Frustrating spins 1/2 on a triangular trapezohedron

All 8 sites have spin s = 1/2. H = Σ J Sᵢ·Sⱼ over 12 bonds:
J = 3 on 1–7, 2–8, 3–7, 4–8, 5–7, 6–8
J = −1 on 1–2, 2–3, 4–5, 5–6
J = x on 1–6, 3–4
As x rises from 0, bound the first point x* at which the ground state's total spin changes.

Bounds are rounded outwards (lower ones down, upper ones up), and the intercepts and slopes of the states' lines are rounded up. Percentages come from the printed bounds.

Write H = A + xB. For x ≤ 0, Lieb–Mattis applies to the sublattices {1…6} and {7,8}, of spins 6×1/2 = 3 and 2×1/2 = 1, so S = 2. Let E be the lowest energy with S = 2, and F that of the other 4 sectors. Certified diagonalization (<0.1 s) gives, at x = 0:
S | multiplets | energy ≥ | slope ⟨B⟩ ≤
0 | 14 | −6.441 | −0.735
1 | 28 | −7.133 | −0.608
2 | 20 | −8.251 | 0.382
3 | 7 | −2.501 | 0.501
4 | 1 | 3.499 | 0.501

Split B into solvable pieces:
  S₁·S₆ ≥ −(1/2)×(1/2 + 1) = −0.75; likewise S₃·S₄
So B ≥ −2×0.75 = −1.5. By Weyl, F ≥ −7.133 − 1.5x while E's state at x = 0 gives E ≤ −8.25 + 0.382x, so x* ≥ 1.117/1.882 ≥ 0.593.

E and F are concave, so they lie above their chords and below their states' lines ⟨A⟩ + x⟨B⟩. The spin holds while one of E's lines is under F's chords, and has changed once one of F's lines is under E's chords. A coarse scan first finds the spin changed at x = 1.5, so start there.
x = 1.5: E ≥ −7.727 with line −8.188 + 0.309x, and F ≥ −8.123 (S = 1) with line −7.048 − 0.716x.
  −8.188 + 0.309x minus F's chord is −1.055 at 0 and 0.3985 at 1.5, so x* ≥ 1.5×1.055/1.4535 ≥ 1.088.
  −7.048 − 0.716x minus E's chord is 1.203 at 0 and −0.395 at 1.5, so x* ≤ 1.5×1.203/1.598 ≤ 1.130.
x = 1.1: E ≥ −7.855 with line −8.221 + 0.334x, and F ≥ −7.843 (S = 1) with line −7.089 − 0.684x.
  [0, 1.1] is safe: at worst, at 1.1, −7.853 < −7.843.
  −8.221 + 0.334x minus F's chord is −0.0106 at 1.1 and 0.403 at 1.5, so x* ≥ 1.1 + 0.4×0.0106/0.4136 ≥ 1.1102.
  −7.089 − 0.684x minus E's chord is 0.0136 at 1.1 and −0.388 at 1.5, so x* ≤ 1.1 + 0.4×0.0136/0.4016 ≤ 1.1136.

So 1.1102 ≤ x* ≤ 1.1136. The width is 0.31% of the lower end, and Weyl's bound reached 53% of that end. To first order in x, S = 1 would cross at (−7.133 + 8.251)/(0.382 + 0.608) ≈ 1.13. Classical spins start to cant near 1.00. Further diagonalization finds a ground state with S = 1 at x = 1.12, 1.5 and 2; S = 0 at x = 3, 5 and 10.